CH⁶⁺ at a bond length of 0.5, lowest π state: a lower bound from the local energy, built term by term

An electron moves around two fixed nuclei on the z axis: A, of charge 6, at z = −0.25, and B, of charge 1, at z = 0.25. Its distances are a from A and b from B. E is the lowest level with angular momentum 1 about the z axis. In atomic units, without the constant Coulomb energy between A and B,
  H = −∇²/2 + V, with V = −6/a − 1/b.
A large variational calculation gives E ≈ −5.76462 (computed), and the continuum for this symmetry starts at 0. The task is to prove a lower bound without a basis set.

The configurations are |a − b| ≤ 0.5 ≤ a + b. Let c = (a² + b² − 0.25)/(2ab), the cosine of the angle between the directions to A and B. The lowest state is unique and has no nodes beyond those that its symmetry forces, so it is χ times a function of a and b, where χ = x + iy. As ∇²χ = 0, ∇²(χf) = χΔf, where Δf = ∇²f + 2∇χ·∇f/χ. Then
  |∇a|² = 1, |∇b|² = 1, ∇a·∇b = c, Δa = 4/a, Δb = 4/b.

The local energy of φ = χ exp(−S) is
  W = Hφ/φ = V + ΔS/2 − |∇S|²/2.
For any state ψ of this form, integration by parts gives ⟨ψ|H − W|ψ⟩ = ∫|∇ψ − ψ∇φ/φ|²/2 ≥ 0, so E ≥ inf W (Barta's inequality). Here S must be finite inside the region. It may have cusps, but no kink across a surface, which would add a delta function to W. W is concave in the coefficients of S, so optimizing them is a convex problem with one constraint for each configuration, and only a few constraints are active. Adding a multiple of f to S changes W at the rate Δf/2 − ∇S·∇f. It can raise the best bound by at most its coefficient times the sum of these rates, weighted by the active constraints' Lagrange multipliers. Limits are for ε → 0⁺. Where W diverges, the constraint is that its leading coefficient is not negative, and the rates are those of that coefficient. The rates use the printed coefficients. Multipliers and optimized values are only computed. The multipliers add up to 1, apart from those where W diverges, and negligible ones are left out. “Proved” means that W ≥ the bound, with its denominators cleared, was verified rigorously for all configurations by Bernstein subdivision. Proved bounds are rounded down, and the gaps and their percentages come from the bounds and E as printed.

Start with S = αa + βb, for which
  W = 2(α − 3)/a + (2β − 1)/b − α²/2 − β²/2 − αβc.
With β = 0.5 and α = 3, E ≥ −6.13 is proved, which leaves a gap of 0.37 to the computed E.
At the optimum, the active constraints are:
  (1) a = 1, b = 1.5 (on the axis, on the side of A): W = −α²/2 − αβ − β²/2 + 2α + 4β/3 − 20/3, multiplier 1
  (2) a = 0.5 + ε, b = ε (at B): εW → 2β − 1, multiplier 1.1
  (3) a = ε, b = 0.5 + ε (at A): εW → 2α − 6, multiplier 0.75
Constraint (1) lies on a = b − 0.5, where
  W = (2β − 1)/b − (α + β)²/2 + 4(α − 3)/(2b − 1).

Each new term comes from a scan of simple ones, with constants sized from the variational wave function. Every candidate in turn is added, with all the coefficients roughly optimized, and one is picked by how much of the gap it closes, with a penalty for a long Δf. The other candidates shown are sampled afterwards, favouring those that gain, but leaving out any that beat it or nearly tie. Pairs of the candidates shown are tried too, though some may be skipped. A pair is kept only if it looks clearly better than those tried that include the term picked and have no tiny coefficient. The search also tries dropping a term that it added earlier, or changing any constant in it. These tries are reported only when they are adopted.

Round 1. About 45 candidates are tried for a term γf, including these:
  f = ab/(1 + ab), Δf = −(1 − 20a² − ab − 20b² − 4a³b − 4ab³)/(4ab(1 + ab)³).
  f = ln(2.5 − a + b), Δf = −4/(a(2.5 − a + b)) + 4/(b(2.5 − a + b)) + 2(c − 1)/(2.5 − a + b)².
  f = b²/(1 + b²), Δf = 2(5 + b²)/(1 + b²)³.
  f = (a − b)⁶, Δf = 24(a − b)⁵/a − 24(a − b)⁵/b + 60(1 − c)(a − b)⁴.
The rates are left out, because not all their weighted sums are reliable.
With all the coefficients optimized again:
  f | best γ | bound
  ab/(1 + ab) | 0.47 | −6.06
  ln(2.5 − a + b) | 1.6 | −5.80
  b²/(1 + b²) | no gain (meaning under about 1% of what is left to gain)
  (a − b)⁶ | −1.2 | −5.93
Keep ln(2.5 − a + b), so that S = αa + βb + γ ln(2.5 − a + b).
With γ = 1.55, β = −0.23 and α = 3.56, E ≥ −5.805 is proved, which leaves a gap of 0.040.
At the optimum, the active constraints are:
  (1) a = 0.58, b = 0.8 (on the side of A): multiplier 0.84
  (2) a = 0.86, b = 0.51 (on the side of B): multiplier 0.16

Round 2. About 40 candidates are tried for a term δf, including these:
  f = a/(1 + b), Δf = 4/(a(1 + b)) − 4a/(b(1 + b)²) − 2c/(1 + b)² + 2a/(1 + b)³.
  f = 1/(a + b), Δf = −4/(a(a + b)²) − 4/(b(a + b)²) + 4(1 + c)/(a + b)³.
  f = ln(5 + a² + b²), Δf = (101 + 12a² + 12b²)/(5 + a² + b²)².
  f = ln(a + b), Δf = 4/(a(a + b)) + 4/(b(a + b)) − 2(1 + c)/(a + b)².
With all the coefficients optimized again:
  f | rates at (1), (2) | weighted sum | best δ | bound
  a/(1 + b) | −0.0031, −1.1 | −0.18 | −0.13 | −5.785
  1/(a + b) | 1.4, 1.4 | 1.4 | 0.012 | −5.787
  ln(5 + a² + b²) | 0.23, 0.14 | 0.22 | 0.17 | −5.771
  ln(a + b) | −0.93, −0.94 | −0.93 | −0.031 | −5.774
Keep ln(5 + a² + b²), so that S = αa + βb + γ ln(2.5 − a + b) + δ ln(5 + a² + b²).
With δ = 0.17, γ = 1.74, β = −0.3485 and α = 3.5955, E ≥ −5.7712 is proved, which leaves a gap of 0.0066.
At the optimum, the active constraints are:
  (1) a = 1.18, b = 1.21 (on the side of A): multiplier 0.44
  (2) a = 0.36, b = 0.7 (on the side of A): multiplier 0.28
  (3) a = 0.59, b = 0.49 (on the side of B): multiplier 0.28

Round 3. About 35 candidates are tried for a term ηf, including these:
  f = ln(0.3 + ab), Δf = 4a/(b(0.3 + ab)) + 4b/(a(0.3 + ab)) + 2c/(0.3 + ab) − a²/(0.3 + ab)² − b²/(0.3 + ab)² − 2abc/(0.3 + ab)².
  f = (a − b)³, Δf = −12a²/b + 48a + 12b²/a − 48b − 12ac + 12bc.
  f = ln(a + b).
  f = b/(1 + a), Δf = 4/(b(1 + a)) − 4b/(a(1 + a)²) − 2c/(1 + a)² + 2b/(1 + a)³.
  f = ln(0.3 + b), Δf = 4/(b(0.3 + b)) − 1/(0.3 + b)².
  f = ln(2 + a² + b²), Δf = (41 + 12a² + 12b²)/(2 + a² + b²)².
With all the coefficients optimized again:
  f | rates at (1), (2), (3) | weighted sum | best η | bound
  ln(0.3 + ab) | −2.5, 2.9, 1.8 | 0.22 | 0.017 | −5.7684
  (a − b)³ | −0.016, 0.14, 0.20 | 0.088 | no gain
  ln(a + b) | −1.6, 0.98, 0.70 | −0.23 | −0.020 | −5.7665
  b/(1 + a) | −0.323, −0.743, 1.09 | −0.045 | −0.015 | −5.7707
  ln(0.3 + b) | −1.17, −0.153, 1.70 | −0.082 | −0.0070 | −5.7708
  ln(2 + a² + b²) | −1.56, 1.30, 1.36 | 0.058 | 0.020 | −5.7707
Keep ln(a + b), so that S = αa + βb + γ ln(2.5 − a + b) + δ ln(5 + a² + b²) + η ln(a + b).
With η = −0.0203, δ = 0.087, γ = 1.63, β = −0.2718 and α = 3.5843, E ≥ −5.76654 is proved, which leaves a gap of 0.0019.
At the optimum, the active constraints are:
  (1) a = 1.03, b = 1.08 (on the side of A): multiplier 0.54
  (2) a = 0.4, b = 0.68 (on the side of A): multiplier 0.39
  (3) a = 0.65, b = 0.41 (on the side of B): multiplier 0.06
  (4) a = 0.39, b = 0.11 (between A and B, on the side of B): multiplier 0.01

Round 4. About 35 candidates are tried for a term ζf, including these:
  f = ln(0.5 + a² + b²), Δf = 4(11 + 12a² + 12b²)/(1 + 2a² + 2b²)².
  f = b/(2 + a), Δf = 4/(b(2 + a)) − 4b/(a(2 + a)²) − 2c/(2 + a)² + 2b/(2 + a)³.
  f = a/(1 + b).
  f = ab/(a + b), Δf = −(ab − 8a⁴ − 8a³b − 8ab³ − 8b⁴)/(2ab(a + b)³).
  f = (a − b)³.
  f = 1/(a + b).
The rates are left out, because not all their weighted sums are reliable.
With all the coefficients optimized again:
  f | best ζ | bound
  ln(0.5 + a² + b²) | −0.0028 | −5.76629
  b/(2 + a) | −0.017 | −5.76638
  a/(1 + b) | no gain
  ab/(a + b) | 0.0029 | −5.76638
  (a − b)³ | −0.00054 | −5.76642
  1/(a + b) | −0.0053 | −5.76564
Keep 1/(a + b), so that S = αa + βb + γ ln(2.5 − a + b) + δ ln(5 + a² + b²) + η ln(a + b) + ζ/(a + b).
With ζ = −0.005, η = −0.039, δ = 0.0367, γ = 1.57, β = −0.2253 and α = 3.58273, E ≥ −5.76567 is proved, which leaves a gap of 0.0011.

In all, S = 3.58273a − 0.2253b + 1.57 ln(2.5 − a + b) + 0.0367 ln(5 + a² + b²) − 0.039 ln(a + b) − 0.005/(a + b)
gives E ≥ −5.76567. The gap is 0.29% of the first one, and 0.018% of the binding energy. Optimized, all the terms give −5.76564, and leaving out one that was added earlier would give:
  without ln(2.5 − a + b): −6.12
  without ln(5 + a² + b²): −5.76578
  without ln(a + b): −5.7677